Bottom of the lowest band, from local energies, in a centred rectangular lattice with plane group cm

A particle in the infinite continuum has H = −∇² + V, where

V = 2 C₁ − 2 C₂
C₁ = cos x sin y
C₂ = cos 3x cos y

The coordinates are the phases bᵢ·r of the conventional cell's reciprocal basis, so ∇² = ∂x² + 2∂y², with energies in units of ħ²b₁²/2m. Reciprocal vectors G = (h, j) have integer entries with h + j even, and |G|² = h² + 2j². Bound the least energy E₀, which is measured from V's mean.

Bounds are rounded outwards (lower ones down, upper ones up). Percentages come from the printed numbers.

Term by term V ≥ −(2×1 + 2×1) = −4, and subdividing the cell proves V ≥ v = −2.83. To improve on E₀ ≥ −2.83, write H = (∇ + ∇S)†·(∇ + ∇S) + ε, with S real and periodic. Here ε = V + ∇²S − |∇S|² is the local energy of exp(−S). The first term is nonnegative and annihilates exp(−S), so min ε ≤ E₀ ≤ max ε (Barta).

Build S from C₁ and C₂. Each symmetrized wave C below has −∇²C = tC, so its coefficient in ∇Cᵢ·∇Cⱼ is that in CᵢCⱼ times (tᵢ + tⱼ − t)/2.

wave | t | size at most
C₁ | 3 | 1
C₂ | 11 | 1
C₃ = cos 2x | 4 | 1
C₄ = cos 2y | 8 | 1
C₅ = cos 2x cos 2y | 12 | 1
C₆ = cos 2x sin 2y | 12 | 1
C₇ = cos 4x sin 2y | 24 | 1
C₈ = cos 6x | 36 | 1
C₉ = cos 6x cos 2y | 44 | 1

C₁² = 1/4 + (1/4) C₃ − (1/4) C₄ − (1/4) C₅, so |∇C₁|² = 3/4 + (1/4) C₃ + (1/4) C₄ + (3/4) C₅
C₁C₂ = (1/4) C₆ + (1/4) C₇, so ∇C₁·∇C₂ = (1/4) C₆ − (5/4) C₇
C₂² = 1/4 + (1/4) C₄ + (1/4) C₈ + (1/4) C₉, so |∇C₂|² = 11/4 + (7/4) C₄ − (7/4) C₈ − (11/4) C₉

For S = s₁C₁ + s₂C₂, ε has mean −0.75 s₁² − 2.75 s₂², and its terms include C₁ times 2 − 3 s₁ and C₂ times −2 − 11 s₂.

The coefficients 2/3 and −2/11 would make ∇²S cancel V. Tuned for a term-by-term estimate, S = 0.61 C₁ − 0.18 C₂ gives
ε = −0.368175 + 0.17 C₁ − 0.02 C₂ − 0.093025 C₃ − 0.149725 C₄ − 0.279075 C₅ + 0.0549 C₆ − 0.2745 C₇ + 0.0567 C₈ + 0.0891 C₉.
The waves add up to at most 1.1871 in size, so E₀ ≥ −1.556.

Tuned for the true minimum, S = 0.48 C₁ − 0.16 C₂ gives
ε = −0.2432 + 0.56 C₁ − 0.24 C₂ − 0.0576 C₃ − 0.1024 C₄ − 0.1728 C₅ + 0.0384 C₆ − 0.192 C₇ + 0.0448 C₈ + 0.0704 C₉.
Subdivision proves −0.816 ≤ ε ≤ 0.61 everywhere.

Since min ε is concave in S, it can be maximized numerically, and then proved by subdivision. The listed waves join S in order of their terms' sizes in the last ε above. The shortfall is measured from the upper end of −0.4023 ≤ E₀ ≤ −0.4022, which Ritz's method and a Schur complement give in 440 fully symmetric functions (the ground state is positive, so it has that symmetry).

waves in S | rounded coefficients of C₁, C₂ | E₀ ≥ | relative shortfall | time
C₁ and C₂ | 0.49, −0.16 | −0.815 | 103% | 42 ms
+ C₅, C₇ | 0.58, −0.16 | −0.674 | 68% | 32 ms
+ C₃, C₄, C₉ | 0.59, −0.17 | −0.535 | 33% | 49 ms
+ C₆, C₈ | 0.61, −0.18 | −0.490 | 22% | 43 ms
+ 9 more from the previous row's ε | 0.63, −0.18 | −0.452 | 12% | 94 ms
+ 18 more from the previous row's ε | 0.62, −0.18 | −0.434 | 7.9% | 0.3 s

Second-order perturbation theory gives −2²×(1/4)/3 − 2²×(1/4)/11 ≈ −0.42424, which is provably too low, by about 5.5% of |E₀|.

Scale V by λ, and compare the first row's bound and relative shortfall with those of the Schur complement on the 8 functions of least t, which lowers λV among the rest to a floor proved afresh for each λ. Barta's bounds use the unrounded coefficients.

λ | E₀ at most | floor of λV | rounded coefficients in S | Barta | Schur
0.25 | −0.0264184 | −0.708 | 0.16, −0.046 | −0.0632 (139%) | −0.0264202 (0.0068%)
1 | −0.4022 | −2.83 | 0.49, −0.16 | −0.815 (103%) | −0.4039 (0.42%)
4 | −4.43 | −11.4 | 0.89, −0.49 | −6.07 (37%) | −5.09 (15%)
16 | −29.4 | −45.3 | 1.6, −1.2 | −32.9 (12%) | −42.7 (45%)

Barta's bound is the higher only at λ = 16.